Is there a gap in a dipole-conserving chain of thin-torus type?

Each site of an infinite chain has the states |0⟩, |1⟩, and H = Σhᵢ, where hᵢ acts on 4 consecutive sites as P₁ + (1/4)P₂, with orthogonal projectors on
P₁: 3|0110⟩ − 2|1001⟩
P₂: the span of |0101⟩, |1010⟩, |1011⟩, |1101⟩
Bound Δ, the infimum of the positive spectrum over all finite defects and domain walls between zero-energy states.

All bounds are rounded outwards (lower ones down, upper ones up). The percentage width comes from the printed bounds, as does the percentage after “at least”, which is rounded down.

The moves conserve the count N(1). Up to period 3, the repeating patterns on which no term acts are 0 and 1.

Upper bounds. H maps a finite defect in such patterns only to other shapes and positions of it, and any positive level among these is at least Δ. A search of thousands of defects for low levels gave these examples:
- …000 11011 000…, …000 100111 000… and …000 111001 000… form a closed class, which stays in place. On it 26H = [[49,−12,−12], [−12,8,0], [−12,0,8]]. Here the lowest level is (57 − √2833)/52 ≤ 0.07258.
- …000 11000111 000…, …000 100100111 000…, …000 100011011 000… and …000 1000111001 000… form a closed class, which stays in place. On it 26H = [[18,−12,0,0], [−12,16,−12,0], [0,−12,49,−12], [0,0,−12,8]]. Here the lowest level is at most 0.05909, a root of 4394x⁴ − 15379x³ + 14209x² − 3224x + 144.
- …000 100011100011 000…, …000 1000111001001 000…, …000 1000110110001 000…, …000 1001001110001 000… and …000 110001110001 000… form a closed class, which stays in place. On it 26H = [[18,−12,0,0,0], [−12,16,−12,0,0], [0,−12,49,−12,0], [0,0,−12,16,−12], [0,0,0,−12,18]]. Here the lowest level is at most 0.0509245, a root of 338x³ − 1079x² + 761x − 36.

On 5 sites, h₁+h₂ splits the strings on which it acts into connected classes:
00101 (and 3 more with this spectrum): 1/4
00110 01001 (and 1 more with this spectrum): [[9,−6], [−6,4]]/13, eigenvalues 0, 1
01010 (and 4 more with this spectrum): 1/2
01101 10011 (and 1 more with this spectrum): [[49,−24], [−24,16]]/52, characteristic polynomial 52x² − 65x + 4, eigenvalues 0.0649, 1.19

On 7 sites, h₁+h₂+h₃+h₄ has these lowest classes:
0000101 (and 9 more with this spectrum): 1/4
0001101 0010011 (and 1 more with this spectrum): [[49,−24], [−24,16]]/52, characteristic polynomial 52x² − 65x + 4, eigenvalues 0.0649, 1.19
0010110 0011001 0100101 (and 1 more with this spectrum): [[62,−24,0], [−24,52,−24], [0,−24,29]]/52, characteristic polynomial 1352x³ − 3718x² + 2689x − 395, eigenvalues 0.196, 0.899, 1.65
0011011 0100111 (and 3 more with this spectrum): [[31,−12], [−12,8]]/26, characteristic polynomial 26x² − 39x + 4, eigenvalues (39 − √1105)/52, (39 + √1105)/52
0110101 1001101 1010011 (and 1 more with this spectrum): [[75,−24,0], [−24,65,−24], [0,−24,29]]/52, characteristic polynomial 10816x³ − 35152x² + 31132x − 6267, eigenvalues 0.285, 1.08, 1.89
0110110 0111001 1001110: [[49,−12,−12], [−12,8,0], [−12,0,8]]/26, characteristic polynomial (13x − 4)(26x² − 57x + 4), eigenvalues (57 − √2833)/52, 4/13, (57 + √2833)/52
1011011 1100111 (and 1 more with this spectrum): [[75,−24], [−24,16]]/52, characteristic polynomial 52x² − 91x + 12, eigenvalues 0.144, 1.61

Lower bounds. Let εₘ be the least nonzero level of m consecutive terms with open ends. Terms more than 3 apart commute, so their products are ≥ 0, and ‖h‖ ≤ 1. Squaring the block and adding its translates, as Knabe did, then gives Δ ≥ (mεₘ − 3²)/(m − 3), which no length below makes positive. More flexibly, a semidefinite program makes Σᵢⱼhᵢhⱼ/(m − |i − j|) − γΣhᵢ/m + Y⊗1 − 1⊗Y ≥ 0 on the block, where Y acts on the excited states of m − 1 terms, within each class of strings that they connect. Over all translates Y cancels and only distant products are missing, so H² ≥ γH and Δ ≥ γ.
m | largest matrix | εₘ ≥ | in the class of | unknowns in Y | γ | seconds
4 | 3 | 0.0649 | 0001101 | 48 | fails (≈ −0.38) | 0.04
5 | 6 | 0.0471 | 01100011 | 121 | fails (≈ −0.0096) | 0.07
6 | 6 | 0.0471 | 001100011 | 296 | 0.0286 | 0.9
7 | 10 | 0.0471 | 0001100011 | 705 | 0.0406 | 2
8 | 10 | 0.0471 | 00001100011 | 1659 | 0.0509244 | 5
9 | 20 | 0.0471 | 000001100011 | – | not run | 0.5

What mattered at m = 8. Each version of that inequality is limited by a worst block state (uncertified), whose products at distance 0, 1, … add up to about the best γ, in units of its energy. With Y = 0 it has 11, 11, <1, 28, 28, <1, 11, 11% of its energy on successive terms (averaged over degenerate states), whereas Y forces equal shares.
version | % of its energy in the leading parts of h | products by distance | γ
Y = 0 | P₁: 98, P₂: 2 | 0.982, −0.010, −0.019, −1.172, ≈0, ≈0, ≈0, ≈0 | none
no products beyond distance 3 | P₁: 75, P₂: 25 | 0.815, −0.104, −0.145, −0.653 | none
full | P₂: 76, P₁: 24 | 0.4326, −0.1506, −0.3397, 0.1086, ≈0, ≈0, ≈0, ≈0 | 0.0509244

So 0.0509244 ≤ Δ ≤ 0.0509245, a width of under 0.001% of the upper bound. The level ε₉ ≤ 0.0472, with 40, 9, ≈0, ≈0, 2, ≈0, ≈0, 9, 40% of its energy on successive terms (averaged over its degenerate states), lies at least 7.3% below Δ: the ends put it inside the bulk gap.